Bounds on the charge gap of an acyclic C₁₄H₁₆ non-Kekulé diradical in the Hubbard model

The molecule is C₁₄H₁₆, with the SMILES [CH2]C(=C)C(=C)C=CC(=CC=C)C([CH2])=C. Its 14 carbons, numbered in that order, have one π orbital each, and the 13 bonds are 1–2–3, 4–5, 6–7–8–9–10–11, 12–13, 2–4, 4–6, 8–12 and 12–14. The Hamiltonian is H = −t Σ hᵢⱼ + U Σ nᵢ↑nᵢ↓, where hᵢⱼ = Σσ (c†ᵢσ cⱼσ + h.c.) hops along a bond. Here t = 1 and U = 2, so energies are in units of t.

E(N) is the lowest energy of this finite lattice model with N π electrons and any spin. We bound Δ = E(15) + E(13) − 2E(14), the model's ionization energy less its electron affinity.

Bounds are rounded outwards (lower ones down, upper ones up). Differences and percentages come from the printed numbers.

The Hückel levels are ±2.185, ±1.980, ±1.414, ±1.250, ±0.799, ±0.327 and 0 (twice), so 14 free electrons leave an open shell, with two in the two orbitals at 0. The graph is bipartite, so particle–hole symmetry gives E(15) = E(13) + 2.

energy | N = 13 | N = 14 | N = 15 | second difference
free electrons | −15.910 | −15.910 | −15.910 | 0.000
least interaction energy | 0 | 0 | 2 | 2
best determinant found (upper bounds) | −10.379 | −9.762 | −8.379 | 0.766
matrix-product state (upper bounds) | −11.119 | −10.561 | −9.117 | 0.886

To prove Δ > 0, lower bounds on E(13) and E(15) must add up to more than 2×(−10.561) = −21.122. For each N we minimize ⟨H⟩ over moments for which ⟨A†B⟩ is a positive semidefinite matrix and ⟨A†(Σnᵢ − N)⟩ = 0, averaging over the four permutations of the atoms that preserve H, and verify the dual solution in interval arithmetic. For N = 13 and 15 every multiplet has a member with total Sᶻ = ½, so that is fixed too. Rung 0 draws A and B from 1, cᵢσ, nᵢ, nᵢ↑nᵢ↓, cᵢ↑cᵢ↓ and the spins Sᵢ, and each later rung adds a family, all together with adjoints, spin-rotated images and i ↔ j.

rung | added | most moments | seconds | E(13) ≥ | E(14) ≥ | E(15) ≥ | Δ ≥ | Δ ≤
0 | – | 914 | 2.1 | −15.910 | −15.910 | −13.910 | −8.698 | 11.584
1 | nᵢ↓cᵢ↑ on the 14 atoms | 1318 | 3.0 | −12.064 | −11.339 | −10.064 | −1.006 | 2.442
2 | Sᶻᵢcⱼ↑ + S⁻ᵢcⱼ↓ on the 13 bonds | 2680 | 16 | −11.612 | −10.879 | −9.612 | −0.102 | 1.522

No rung decides the sign of Δ, which the trial states put at 0.886. The last brackets on the three energies are 0.493, 0.318 and 0.495 wide, which makes that on Δ 1.624 wide, or 183% of the trial states' |Δ|.

Rung 2 gives these bounds when it is told less about the sector.

rung 2 with | E(13) ≥ | E(14) ≥ | E(15) ≥ | Δ ≥ | Δ ≤
no condition on Sᶻ | −11.628 | −10.879 | −9.628 | −0.134 | 1.522
only ⟨Σnᵢ⟩ = N | −11.628 | −10.879 | −9.628 | −0.134 | 1.522

These are some of the last rung's uncertified moments, with the symmetry-averaged trial states' in brackets.

moment | N = 13 | N = 14 | N = 15
⟨n₁⟩ | 0.921 (0.989) | 1.000 (1.000) | 1.079 (1.011)
⟨n₂⟩ | 0.928 (0.994) | 1.000 (1.000) | 1.072 (1.006)
⟨n₄⟩ | 0.948 (0.943) | 1.000 (1.000) | 1.052 (1.059)
⟨n₅⟩ | 0.920 (0.908) | 1.000 (1.000) | 1.080 (1.096)
⟨n₆⟩ | 0.929 (0.868) | 1.000 (1.000) | 1.071 (1.131)
⟨n₇⟩ | 0.935 (0.899) | 1.000 (1.000) | 1.065 (1.099)
⟨n₈⟩ | 0.932 (0.869) | 1.000 (1.000) | 1.068 (1.130)
Σ⟨nᵢ↑nᵢ↓⟩ | 1.557 (1.749) | 1.948 (2.116) | 2.557 (2.750)

For other values of U rung 2 gives:

U | E(13) | E(14) | E(15) | Δ ≥ | trial Δ | Δ ≤
1 | [−13.415, −13.198] | [−13.087, −12.447] | [−12.415, −12.199] | −0.936 | −0.503 | 0.777
4 | [−9.212, −8.393] | [−7.826, −7.270] | [−5.212, −4.393] | 0.116 | 1.754 | 2.866
8 | [−6.827, −5.781] | [−4.745, −4.177] | [1.173, 2.226] | 2.700 | 4.799 | 5.935
16 | [−5.111, −4.061] | [−2.543, −2.179] | [10.889, 11.939] | 10.136 | 12.236 | 12.964